Three spin-½ fermions on a ring with two barriers

Three spin-½ fermions (ħ = m = 1) move in the continuum on a ring of circumference 8, with −4 ≤ x ≤ 4, in the potential v(x) = χ[−2.25, −1.75] + 2χ[1.75, 2.25], where χ is 1 on its interval and 0 elsewhere. They have the softened dipolar repulsion w(r) = 2/(r² + 1)^(3/2) along the chord r = (8/π)|sin(πΔx/8)|. E is the lowest doublet without flux. What does a flux Φ of half a quantum do?

Bounds, including those on w and one-particle levels, are rounded outwards (lower ones down, upper ones up). Tabulated gaps come from the printed numbers.

The lowest one-particle levels are:
Φ | orbital | free wavenumber | energy to first order in v | certified at least
0 | 1 | 0 | 0 + 0.187 | 0.125
0 | 2, 3 | ±(1/4)π | 0.308 + 0.188 ± 0.183 | 0.312, 0.606
0 | 4, 5 | ±(1/2)π | 1.234 + 0.188 ± 0.169 | 1.251, 1.584
½ | 1, 2 | ±(1/8)π | 0.077 + 0.187 ± 0.062 | 0.169, 0.217
½ | 3, 4 | ±(3/8)π | 0.694 + 0.188 ± 0.059 | 0.821, 0.920
Dropping w gives E ≥ 2 × 0.125 + 0.312 = 0.562, and w ≥ w(8/π) ≥ 0.097 for each of three pairs raises that to 0.853.

A preliminary trial state gives E ≤ 1.62. Bazley's inequality w ≥ P[P(w + c)⁻¹P]⁻¹P − c holds for any projection P and shift c > 0. If P keeps the orbital products with energy under the cutoff 1.62 + 3c, all others stay at or above 1.62, and a finite matrix gives the bound. Projected singly, the pairs in the orbitals (1,1,2), even or odd under exchange, would trade means for harmonic means:
pair | number | ⟨w⟩ | 1/⟨1/(w + 0.15)⟩ − 0.15
(1,1) even | 1 | 0.553 | 0.268
(1,2) odd | 1.5 | 0.565 − 0.404 ≈ 0.161 | 0.137
(1,2) even | 0.5 | 0.565 + 0.404 ≈ 0.969 | 0.597
First order is about 0.562 + 0.553 + 1.5 × 0.161 + 0.5 × 0.969 ≈ 1.841. The cutoff 2.07 keeps 17 doublets and gives 1.558. The best trial state's main configurations in the first eight orbitals have these uncertified weights.
orbitals | energy | in that matrix's lowest state | in the best trial state
(1,1,2) | 2 × 0.125 + 0.312 = 0.562 | 0.9030 | 0.8528
(2,3,3) | 0.312 + 2 × 0.606 = 1.524 | 0.0421 | 0.0598
(1,3,4) | 0.125 + 0.606 + 1.251 = 1.982 | 0.0238 | 0.0318
(1,2,5) | 0.125 + 0.312 + 1.584 = 2.021 | 0.0182 | 0.0310
(1,2,3) | 0.125 + 0.312 + 0.606 = 1.043 | 0.0096 | 0.0094
(2,4,4) | 0.312 + 2 × 1.251 = 2.814 | left out | 0.0050
(1,1,4) | 2 × 0.125 + 1.251 = 1.501 | 0.0030 | 0.0033
all others | – | 0.0003 | 0.0069

Rayleigh–Ritz gives upper bounds, and gaps are relative to w's effect, 1.06.
c | cutoff | states | lower | upper | gap | time
0.15 | 2.07 | 17 | 1.558 | 1.652 | 8.9% | 60 ms
0.7 | 3.72 | 46 | 1.605 | 1.627 | 2.1% | 70 ms
2 | 7.62 | 152 | 1.6172 | 1.6192 | 0.19% | 0.11 s
5 | 16.62 | 519 | 1.618457 | 1.618552 | 0.0090% | 0.43 s
10 | 31.62 | 1406 | 1.618485 | 1.618541 | 0.0053% | 2.8 s
At the fixed cutoff 16.62, c = 0.25 gives 1.618250, c = 2.5 gives 1.618426, c = 5 gives 1.618457 and c = 5.5 gives only the omitted states' 16.62 − 3 × 5.5 = 0.12. Altogether 1.618485 ≤ E ≤ 1.618541. Even without w, the enclosures of the orbital energies would leave a gap of 3.8×10⁻⁵.

The same method encloses the other states.
state | bound without w | main orbitals and weight | lower | upper | minus E
lowest quartet at Φ = 0 | 1.043 | (1,2,3), 99% | 1.730966 | 1.731041 | [0.112425, 0.112556]
lowest doublet at Φ = ½ | 0.555 | (1,1,2), 81% | 1.593465 | 1.593527 | [−0.025076, −0.024958]
lowest quartet at Φ = ½ | 1.207 | (1,2,3), 98% | 1.894295 | 1.894351 | [0.275754, 0.275866]
The flux lowers the ground state by between 0.024958 and 0.025076. The ground state is a doublet at both fluxes.

Other repulsions give:
w | ground state at Φ = 0 | at Φ = ½ | shift
0.2/(r² + 1)^(3/2) | doublet [0.68844, 0.68849] | doublet [0.68369, 0.68375] | [−0.00480, −0.00469]
0.5/(r² + 1)^(3/2) | doublet [0.86745, 0.86753] | doublet [0.86213, 0.86221] | [−0.00540, −0.00524]
1/(r² + 1)^(3/2) | doublet [1.14267, 1.14278] | doublet [1.13288, 1.13299] | [−0.00990, −0.00968]
3/(r² + 1)^(3/2) | doublet [2.02178, 2.02188] | doublet [1.98241, 1.98252] | [−0.03947, −0.03926]